The scattering length of the tail 1/r⁷ outside a hard core in the s wave, bounded by its Born series

In the continuum in three dimensions, H = −∇² + g v(r) (ħ = 1, mass ½), with v(r) = 1/r⁷ outside a hard core at r = 1, where the wavefunction vanishes. At zero energy and ℓ = 0 the radial function R approaches 1 − a/r. How tightly do N Born terms confine a at g = −27 and g = 600, and what changes with ℓ = 1?

Bounds are rounded outwards (lower ones down, upper ones up), as is the limit on the eigenvalues x, but coefficients in formulas go to the nearest. Percentages, except shares of μ, come from the printed numbers.

Expand r R = Σ(−g)ⁿfₙ from the free solution f₀ = r − 1. Later orders are bounded and solve −fₙ₊₁″ = v fₙ with fₙ₊₁(1) = 0. Then a = 1 + m₀g − m₁g² + m₂g³ − …, with mₙ = fₙ₊₁(∞).

v f₀ = 1/r⁶ − 1/r⁷
f₁ = 1/60 − 1/(20r⁴) + 1/(30r⁵)
m₀ = 1/60 ≈ 0.01666667
v f₁ = 1/(60r⁷) − 1/(20r¹¹) + 1/(30r¹²)
f₂ = 1/3300 − 1/(1800r⁵) + 1/(1800r⁹) − 1/(3300r¹⁰)
m₁ = 1/3300 ≈ 0.0003030303
v f₂ = 1/(3300r⁷) − 1/(1800r¹²) + 1/(1800r¹⁶) − 1/(3300r¹⁷)
f₃ = 107/16632000 − 1/(99000r⁵) + 1/(198000r¹⁰) − 1/(378000r¹⁴) + 1/(792000r¹⁵)
m₂ = 107/16632000 ≈ 6.433381×10⁻⁶
m₃ ≈ 1.397069×10⁻⁷, m₄ ≈ 3.046874×10⁻⁹, m₅ ≈ 6.650773×10⁻¹¹, m₆ ≈ 1.452012×10⁻¹²

These are moments of a positive measure μ on the eigenvalues x of the Birman–Schwinger kernel K = √v (−∇²)⁻¹ √v, and a − 1 = ∫ g dμ/(1 + gx). Here Tr K = 1/30 ≈ 0.033333 and Tr K² = 1/1980 ≈ 0.00050505, which exceeds each x², so 0 < x < 1/44. For g > −44, Jensen's inequality for dμ shows that 1 + (g/60)/(1 + g/55) is below a for repulsion and above it for attraction. For x dμ it gives a ≤ 1 + g/60 − (g²/3300)/(1 + 107g/5040). For (1 − 44x)dμ, whose mean is (m₁ − 44m₂)/(m₀ − 44m₁) = 83/13860, it gives a ≥ 1 + (21g/4640)/(1 + 83g/13860) + (169g/13920)/(1 + g/44). With m₀m₂ − m₁² = 169/10977120000, m₀m₃ − m₁m₂ ≈ 3.7894×10⁻¹⁰ and m₁m₃ − m₂² ≈ 9.4701×10⁻¹³, the two-point Gauss rule sharpens the first formula to 1 + (g/60 + 1363g²/12715560)/(1 + 2371g/96330 + 0.0000615118g²). Decimals are shown rounded, while these formulas, the Born sums and the bounds use unrounded ones. The tables use such rules for N moments, fixing nodes at the ends of the range as needed (Radau, Lobatto), and gaps are relative to a − 1 as found by direct integration.

At g = −27 the sector has no bound state, since 27 < 44:
N | Born sum | lower | upper | gap
1 | 0.5500 | −0.165 | 0.550 | 73%
2 | 0.3291 | −0.022 | 0.117 | 14%
3 | 0.2025 | 0.005 | 0.033 | 2.9%
4 | 0.1282 | 0.0159 | 0.02216 | 0.64%
5 | 0.08450 | 0.02119 | 0.021748 | 0.057%
6 | 0.05873 | 0.021707 | 0.02173138 | 0.0025%
Direct integration (uncertified) gives 0.02173105, so the four-term sum misses by 11% and the Gauss rule by 0.044%.

At g = 600 the series diverges, its radius being below m₀/m₁ ≈ 55.00:
N | Born sum | lower | upper | gap
1 | 11.00 | 1.68 | 11.00 | 668%
2 | −98.09 | 1.83 | 3.55 | 123%
3 | 1292 | 2.08 | 3.06 | 70%
4 | −16810 | 2.28 | 2.85 | 41%
5 | 220100 | 2.297 | 2.450 | 11%
6 | −2883000 | 2.383 | 2.442 | 4.2%
7 | 3.776×10⁷ | 2.3850 | 2.3972 | 0.88%
Direct integration (uncertified) gives 2.3942, so the upper bound has 80% of the slack at N = 4.

With ℓ = 1, R approaches r − a/r², r²R = Σ(−g)ⁿfₙ, f₀ = r³ − 1 and −fₙ₊₁″ + 2fₙ₊₁′/r = v fₙ with fₙ₊₁(1) = 0:
v f₀ = 1/r⁴ − 1/r⁷
f₁ = 3/40 − 1/(10r²) + 1/(40r⁵)
m₀ = 3/40 = 0.075
v f₁ = 3/(40r⁷) − 1/(10r⁹) + 1/(40r¹²)
f₂ = 93/145600 − 3/(1600r⁵) + 1/(700r⁷) − 1/(5200r¹⁰)
m₁ = 93/145600 ≈ 0.0006387363
v f₂ = 93/(145600r⁷) − 3/(1600r¹²) + 1/(700r¹⁴) − 1/(5200r¹⁷)
f₃ = 197/22464000 − 93/(5824000r⁵) + 3/(208000r¹⁰) − 1/(126000r¹²) + 1/(1404000r¹⁵)
m₂ = 197/22464000 ≈ 8.769587×10⁻⁶
m₃ ≈ 1.280303×10⁻⁷
Now Tr K = 1/40 = 0.025 and Tr K² = 1/4160 ≈ 0.00024038, so 0 < x < 1/64. For g > −64, 1 + 0.0399230g/(1 + 1523g/670680) + 0.0350770g/(1 + g/64) ≤ a ≤ 1 + 3g/40 − (93g²/145600)/(1 + 1379g/100440). At g = −27 that is −1.7866 ≤ a ≤ −1.764, around the integrated −1.77662, a gap of 0.81% instead of 2.9%. The Gauss rule 1 + (3g/40 + 0.000562783g²)/(1 + 0.0160203g + 0.0000195084g²) gives a ≤ −1.77600. Numerically, the largest x is 1/67.34 instead of 1/45.80, and its share of μ 52% instead of 80%.